Closed-form bounds for [4]triangulene in the Hubbard model

The molecule is C₃₃H₁₅, with the SMILES [CH]1C=CC2=CC3=C4C5=C6C(=CC7=C8C(=CC9=CC%10=CC=CC(=C3)C%10=C4C9=C86)[CH]C=C7)[CH]C1=C25. Its 33 carbons, numbered in that order, have one π orbital each, and the 42 bonds are 1–2–…–23, 24–25–26–27, 28–29–30, 31–32–33, 1–32, 4–33, 6–23, 7–25, 8–33, 9–27, 10–31, 12–30, 13–27, 14–28, 16–26, 18–24 and 22–24. The Hamiltonian is H = −t Σ hᵢⱼ + U Σ nᵢ↑nᵢ↓, where hᵢⱼ = Σσ (c†ᵢσ cⱼσ + h.c.) hops along a bond. Here t = 1 and U = 2.4, so energies are in units of t.

We bracket E₀, the lowest energy of this finite lattice model with 33 π electrons, from the bond graph and its spectrum. Working figures are rounded, while bounds come from interval arithmetic.

Bounds are rounded outwards (lower ones down, upper ones up), and working figures to the nearest. Gaps and percentages come from the printed bounds.

The graph is bipartite, with the 18 atoms 1, 3, 5, 7, 9, 11, 13, 15, 17, 19, 21, 23, 24, 26, 28, 30, 31 and 33 on one sublattice and 15 on the other, so by Lieb's theorem the ground state has spin 3/2. Its adjacency matrix A has three zero eigenvalues, and the others are ±x, where y = x² solves y¹⁵ − 42y¹⁴ + 792y¹³ − … − 78400 = 0. So x = 2.7333, 2.3836 (twice), 1.9337, 1.9084 (twice), 1.4142 (three times), 1.3378, 1 (three times) and 0.8226 (twice). Dropping the repulsion gives E₀ ≥ −2Σx ≥ −46.954.

Langer and Mattis's bound splits H − 19.8 by spin, into two copies of Tσ + 0.6Σsᵢ(nᵢσ − ½), where Tσ is one spin's hopping and sᵢ = 2nᵢ,−σ − 1 = ±1 is conserved. With s the diagonal matrix of those signs, each is at least −½tr√(A² + 0.36 − 0.6(As + sA)). Changing sign on one sublattice reverses only the last term, so by concavity it can be dropped:
E₀ ≥ 19.8 − tr√(A² + 0.36) ≈ 19.8 − 2(2.7984 + 2×2.4580 + 2.0246 + 2×2.0005 + 3×1.5362 + 1.4662 + 3×1.1662 + 2×1.0182) − 3×0.6 = −32.6996, and the certified bound is E₀ ≥ −32.700.

Counting closed walks avoids the eigenvalues. From tr A² = 84, Jensen's inequality gives E₀ ≥ 19.8 − 33√(28/11 + 0.36) ≥ −36.450. The graph has 42 bonds, 69 two-bond paths, 114 three-bond paths, 18 three-armed stars and 10 6-cycles, so tr A⁴ = 2×42 + 4×69 = 360 and tr A⁶ = 2×42 + 12×69 + 6×114 + 12×18 + 12×10 = 1932. The Gauss rule with these moments of y = x² has nodes at the roots of 134y² − 931y + 908, 1.1735 and 5.7743, with weights 23.1594 and 9.8406. It can only overestimate √(y + 0.36), whose fourth derivative is negative, so E₀ ≥ −33.253, which recovers 85% of the 3.750 that Jensen lost.

For upper bounds, let the two spins fill the negative levels of −A with opposite staggered potentials ±Δ. At Δ = 0.4, with ω = √(x² + Δ²), each eigenvalue ±x contributes −x²/ω to the hopping energy and Δ/ω to the total staggered moment.

x | eigenvalues | ω | x²/ω | Δ/ω
2.7333 | 2 | 2.7624 | 2.7045 | 0.1448
2.3836 | 4 | 2.4169 | 2.3508 | 0.1655
1.9337 | 2 | 1.9746 | 1.8936 | 0.2026
1.9084 | 4 | 1.9499 | 1.8678 | 0.2051
1.4142 | 6 | 1.4697 | 1.3608 | 0.2722
1.3378 | 2 | 1.3963 | 1.2818 | 0.2865
1.0000 | 6 | 1.0770 | 0.9285 | 0.3714
0.8226 | 4 | 0.9147 | 0.7398 | 0.4373
0.0000 | 3 | 0.4000 | 0.0000 | 1.0000

The hopping energy is −45.3292, and the moment per atom is m = 0.34427. Each atom's double occupancy is (1 − mᵢ²)/4, and uneven moments only lower the total, so this spin-density wave's repulsion is at most 19.8(1 − m²) ≈ 17.4533, and E₀ ≤ −27.875. A self-consistent unrestricted determinant reaches −28.011, with |n↑ − n↓| = 0.50 (5, 11, 15, 17, 23, 31), 0.44 (1, 3, 19, 21, 28, 30), 0.35 (2, 20, 29), 0.28 (13, 24, 33), 0.27 (4, 6, 7, 9, 10, 12, 14, 16, 18, 22, 26, 32) and 0.25 (8, 25, 27) on the atoms in brackets.

A product of singlets puts the six-electron ground state on the hexagons {1, 2, 3, 4, 32, 33}, {7, 8, 9, 25, 26, 27}, {12, 13, 14, 28, 29, 30} and {18, 19, 20, 21, 22, 24} (at most −4.9928 each) and the two-electron one on 6–23, 10–31 and 16–17 (1.2 − √5.44 = −1.1324 each), and leaves one electron on each of atoms 5, 11 and 15. The other 15 bonds average to zero, so E₀ ≤ −23.368.

With the unrestricted determinant, −32.700 ≤ E₀ ≤ −28.011, a gap of 17% of that state's binding energy from separate atoms. The ground state is also a trial state at any other U′, with energy E₀ + (U′ − 2.4)D, where D = Σ⟨nᵢ↑nᵢ↓⟩. Langer and Mattis's bound is −46.954 at U′ = 0 and −19.127 at U′ = 7, so (−19.127 + 28.011)/4.6 ≤ D ≤ (−28.011 + 46.954)/2.4. The mean double occupancy D/33 therefore lies between 0.058 and 0.240.